Weighted clusters for the spin-1/2 Heisenberg model on the triangle-decorated dice lattice, J = (1, 1, 1)

Spins 1/2 sit on the infinite dice lattice with an extra site joined to both ends of every bond. Its 2D cell has nine sites (A, B1, B2, C1 to C6), and B1(1,0) is B1 shifted by (1,0) cells. Each cell's 18 bonds form three symmetry classes:
class 1, J₁ = 1: A–B1, A–B1(1,0), A–B1(0,1), A–B2, A–B2(−1,0), A–B2(0,−1) (original bonds, making a connected net)
class 2, J₂ = 1: B1–C1, B1–C3(0,−1), B1–C4, B2–C2, B2–C5, B2–C6(0,1) (making three-arm stars)
class 3, J₃ = 1: A–C1(1,0), A–C2, A–C3, A–C4, A–C5(−1,0), A–C6 (making six-arm stars)
H = Σ J Sᵢ·Sⱼ counts each bond once, with ħ = 1. Bound the ground-state energy per site, e.

Bounds are rounded outwards (lower ones down, upper ones up), and a tiny safety margin can shift even round values. Gaps and percentages come from the printed numbers.

Let c₁, c₂, c₃ be the means of ⟨S·S⟩ over each class. Then e = (2/3)c₁ + (2/3)c₂ + (2/3)c₃. Adding angular momenta shows c₁ + c₂ + c₃ ≥ −3/4 on a triangle (A, B1, C4). Multiplying by 2/3 gives e ≥ −0.5000.

Any state bounds e from above. These repeat a unit along the given cell vectors, perhaps with commuting or disjoint gates on top, so that interval arithmetic can evaluate them on the infinite lattice.
optimized unit | repeated by | e ≤
nine unentangled spins | (1,0) (0,1) | −0.25 + 10⁻⁶
nine spins with 18 commuting gates exp(−iθSᶻSᶻ), one a bond, in local axes | (1,0) (0,1) | −0.3694
one 16-site and one 11-site cluster | (1,0) (1,−3) | −0.3717
one 16-site and one 11-site cluster joined by five 4-site and one 3-site gate | (1,0) (1,−3) | −0.3996

For Anderson's cluster bound, spread one cell's total couplings, 6 for c₁, 6 for c₂ and 6 for c₃, over the matching terms in a cluster, to make an operator W. Averaged over its symmetry copies, ⟨W⟩ = 9e in the ground state, so e ≥ λ/9 for its lowest eigenvalue λ. The weights can be tuned, and other terms added with weights that cancel over equivalent places, since neither changes that average. These are six of 49 clusters tried with tuned weights, each the best trade-off of bound and simplicity in its size range, except V, picked as a weaker contrast:
I, A with two of its twelve neighbours: A, C4, B1
II, B1 with its six neighbours and one further site: B1, C4, A, C1, C3(0,−1), A(−1,0), A(0,−1), C2
III, B1 with its six neighbours and four further sites: B1, C4, A, C1, C3(0,−1), A(−1,0), A(0,−1), B2(−1,0), B2(0,−1), C6, C5(−1,0)
IV, C1 with its two neighbours and ten further sites: C1, A(−1,0), B1, C5(−2,0), B2(−2,0), C2(−1,0), C6(−1,0), B2(−1,0), B2(−1,−1), A, A(0,−1), C4, C3(0,−1)
V, A with its twelve neighbours: A, C2, C3, C4, C6, C1(1,0), C5(−1,0), B1, B2, B1(1,0), B1(0,1), B2(−1,0), B2(0,−1)
VI, C1 with its two neighbours and eleven further sites: C1, A(−1,0), B1, C5(−2,0), B2(−2,0), C2(−1,0), C6(−1,0), B2(−1,0), B2(−1,−1), A, A(0,−1), C4, C3(0,−1), B2(0,−1)

The table has certified lower bounds on e, with the number of free weights in brackets. The gap is from a row's best bound to the best trial state's energy, relative to that energy's magnitude, 0.3996.
cluster | sites | bonds by class | equal weights | tuned weights | added pair terms | added four-site terms | gap | seconds
I | 3 | 1+1+1 | −0.5001 | none free | none free | not run | 25% | <0.1
II | 8 | 3+3+4 | −0.5446 | −0.4918 (4) | −0.4898 (8) | −0.4892 (43) | 22% | 0.2
III | 11 | 7+5+5 | −0.5579 | −0.4545 (7) | −0.4534 (14) | −0.4499 (122) | 13% | 8
IV | 13 | 8+6+6 | −0.5519 | −0.4366 (10) | −0.4360 (22) | not run | 9.1% | 3
V | 13 | 6+6+6 | −0.5001 | none free | none free | none free | 25% | 0.3
VI | 14 | 10+6+6 | −0.5985 | −0.4366 (11) | −0.4359 (28) | not run | 9.1% | 6
On VI, tuned weights close 81% of the gap from −0.5985 and added pair terms 0.35%. The 11 sites of III beat the 13 of V by 0.0502.

Number the sites of IV from 1 to 13. Each row's terms share its weight evenly.
for | terms | equal weight | mean in a ground state of that W | tuned weight
c₁ | 2–3 | 0.75 | −0.064 | 1.69
c₁ | 2–5 | 0.75 | 0.081 | 0.8
c₁ | 2–8, 2–9 | 1.5 | 0.084 | 1.64
c₁ | 3–10, 3–11 | 1.5 | 0.079 | 1.88
c₁ | 8–10, 9–11 | 1.5 | −0.449 | −0.01
c₂ | 1–3 | 1 | −0.309 | 1.89
c₂ | 3–12, 3–13 | 2 | −0.343 | 2.78
c₂ | 4–5 | 1 | −0.737 | 0.44
c₂ | 6–8, 7–9 | 2 | −0.437 | 0.89
c₃ | 1–2 | 1 | −0.279 | 1.69
c₃ | 2–4 | 1 | −0.093 | 1.09
c₃ | 2–6, 2–7 | 2 | −0.349 | 2.2
c₃ | 10–12, 11–13 | 2 | −0.438 | 1.02
Equal weights let c₁ be −0.449 on 8–10 but 0.084 on the equivalent 2–8. Tuning gives these two terms the weights −0.0050 and 0.82, and both means become −0.014 in a mixture of the tuned W's lowest states. For total Sᶻ = 1/2, 3/2, 5/2, 7/2, 9/2, W's lowest levels are −3.9306, −3.9306, −3.9285, −3.9110, −3.8901, and no other sector goes below the least of them. With these rounded weights, interval Cholesky factorization proves W ≥ −3.9306, so e ≥ −0.4368. The table's −0.4366 comes from a separate certificate, with the weights tuned to seven decimals.

That optimum still tells apart operators that the lattice makes equivalent. Added terms equalize the set below, the best of up to four tried, using three of the twelve further free weights.
added terms | mean beforehand | weight
S·S on 1–10, 1–11 | −0.049 | −0.082
S·S on 2–12, 2–13 | −0.026 | 0.151
S·S on 6–10, 7–11 | −0.070 | −0.025
S·S on 10–13, 11–12 | −0.125 | −0.044
The 13 earlier weights are now 1.844, 0.776, 1.593, 1.817, −0.03, 1.893, 2.819, 0.421, 0.867, 1.714, 1.065, 2.165, 1.056. With this rounding, W ≥ −3.9237, so e ≥ −0.4360, a gain of 0.0008.

The best lower bound is the table's entry for VI with added pair terms, whose certificate isn't printed. So −0.4359 ≤ e ≤ −0.3996, which is 0.1496 to 0.1859 below the unentangled state's −0.25.
uncertified mean | optimum of cluster VI | best trial state | difference × coefficient in e
c₁ | −0.0154 | 0.0357 | 0.0341
c₂ | −0.3513 | −0.3809 | −0.0197
c₃ | −0.2871 | −0.2544 | 0.0218
The last column adds up to 0.0362, which differs from cluster VI's gap of 0.0363 owing to rounding.

Retuning cluster IV, without added terms, at other values of J₃ gives these bounds, beside its uncertified means:
J₃ | e ≥ | c₁ | c₂ | c₃
0.25 | −0.4009 | −0.32 | −0.34 | 0.24
0.5 | −0.3612 | −0.27 | −0.27 | −0.01
0.75 | −0.3918 | −0.09 | −0.32 | −0.24
1.25 | −0.4871 | 0.04 | −0.37 | −0.32
1.5 | −0.5411 | 0.06 | −0.38 | −0.33
2 | −0.6535 | 0.09 | −0.39 | −0.34
Used as a trial state at another J₃, the original ground state has energy e + ((2/3)c₃)(J₃ − 1), which can't be below that row's bound. Since e ≤ −0.3996, J₃ = 2 gives c₃ ≥ (−0.6535 + 0.3996)/(2/3) ≥ −0.381 and J₃ = 0.5 gives c₃ ≤ (−0.3612 + 0.3996)/(−1/3) ≤ −0.115.